Temple and Schur bounds for Cu₅ as a ring of 5 with second-neighbour bonds

All 5 sites are Cu²⁺ (s = 1/2). H = Σ J Sᵢ·Sⱼ over 10 bonds (model values, cm⁻¹):
J = 100 on 1–2, 4–5
J = 34 on 2–4
J = 30 on 2–3, 3–4
J = 25 on 1–5
J = 20 on 1–4, 2–5
J = 10 on 1–3, 3–5
Bound E(S), the lowest energy of total spin S, and find the ground state's spin.

Bounds are rounded outwards (lower ones down, upper ones up), and the squared elements w and the terms of Schur's sum are rounded up. Errors and differences come from the printed numbers.

With S(…) summing spins, H is H₀ = 100 S₁·S₂ + 100 S₄·S₅ + 20 S(1,2)·S(4,5) + 10 S(1,2,4,5)·S₃ plus V = 5 S₁·S₅ + 20 S₂·S₃ + 14 S₂·S₄ + 20 S₃·S₄. If S(1,2), S(4,5) and S(1,2,4,5) have spins a, b and c, H₀ has Kambe's levels ε = 40 a(a+1) + 40 b(b+1) + 5 c(c+1) + 5 S(S+1) − 153.75. Piece by piece,
  7 S(2,3,4)² ≥ 7×(1/2)×(3/2) = 5.25
  6 S₃·S(2,4) ≥ −6×(1/2)×(1 + 1) = −6
  5 S₁·S₅ ≥ −5×(1/2)×(1/2 + 1) = −3.75
Pairs in several pieces get their full J: 14 + 6 = 20 on 2–3, 3–4. Subtract the squares' s(s+1) terms, 21×0.75 = 15.75. So V ≥ 5.25 − 6 − 3.75 − 15.75 = −20.25.

By Weyl, a sector's nth level is at least its nth ε − 20.25; ρ is this bound for n = 2. Its first Kambe state has ⟨H⟩ = η ≥ E, where each bond of V adds J × projection factors × the dot product of the groups it joins. V's squared elements w to other states follow from 6j symbols, and only nonzero ones are listed. Temple gives E ≥ η − Σw/(ρ − η) if η < ρ. The Schur complement gives E ≥ L if L < ρ and Σ w/(ε − 20.25 − L) ≤ η − L.

S = 1/2, 5 multiplets: (a, b, c) = (0, 0, 0) at ε = −150, (0, 1, 1) at −60, (1, 0, 1) at −60, (1, 1, 0) at 10, …
  η = −150 + 0 + 0 + 0 + 0 = −150, and ρ = −80.25.
  To (0, 1, 1) at −60: w = 20²×3/16 = 75
  To (1, 0, 1) at −60: w = 20²×3/16 = 75
  To (1, 1, 0) at 10: w = (5 + 14)²×3/16 < 67.69
  Temple: E ≥ −150 − 217.69/69.75 ≥ −153.13.
  Schur: L = −152.56 works, as 75/72.31 + 75/72.31 + 67.69/142.31 ≤ 1.038 + 1.038 + 0.476 = 2.552 ≤ 2.56.

S = 3/2, 4 multiplets: (a, b, c) = (0, 1, 1) at ε = −45, (1, 0, 1) at −45, (1, 1, 1) at 35, (1, 1, 2) at 55.
  η = −45 + 0 + 0 + 0 + 20×(1/2)×(1/2) = −40. The lowest ε is degenerate, so Weyl's E ≥ −65.25 stands.

Diagonalization certifies −152.07157 ≤ E(1/2) ≤ −152.07156. Errors from that upper end, relative to η − E ≈ −150 + 152.07156 = 2.07156, with Schur and Ritz keeping the lowest Kambe states exactly:
  Weyl: ≥ −170.25 (878%)
  Temple: ≥ −153.13 (51%)
  1 state: ≥ −152.56 (24%), ≤ −150 (100%)
  3 states: ≥ −152.098 (1.3%), ≤ −151.73 (16%)
  4 states: ≥ −152.07157 (<0.01%), ≤ −152.07156 (<0.01%)

For other spins Weyl gives E(5/2) ≥ 59.75 from (1, 1, 2). So S = 1/2 is lowest, by between −65.25 + 152.07156 = 86.82156 and −40 + 152.07157 = 112.07157 cm⁻¹.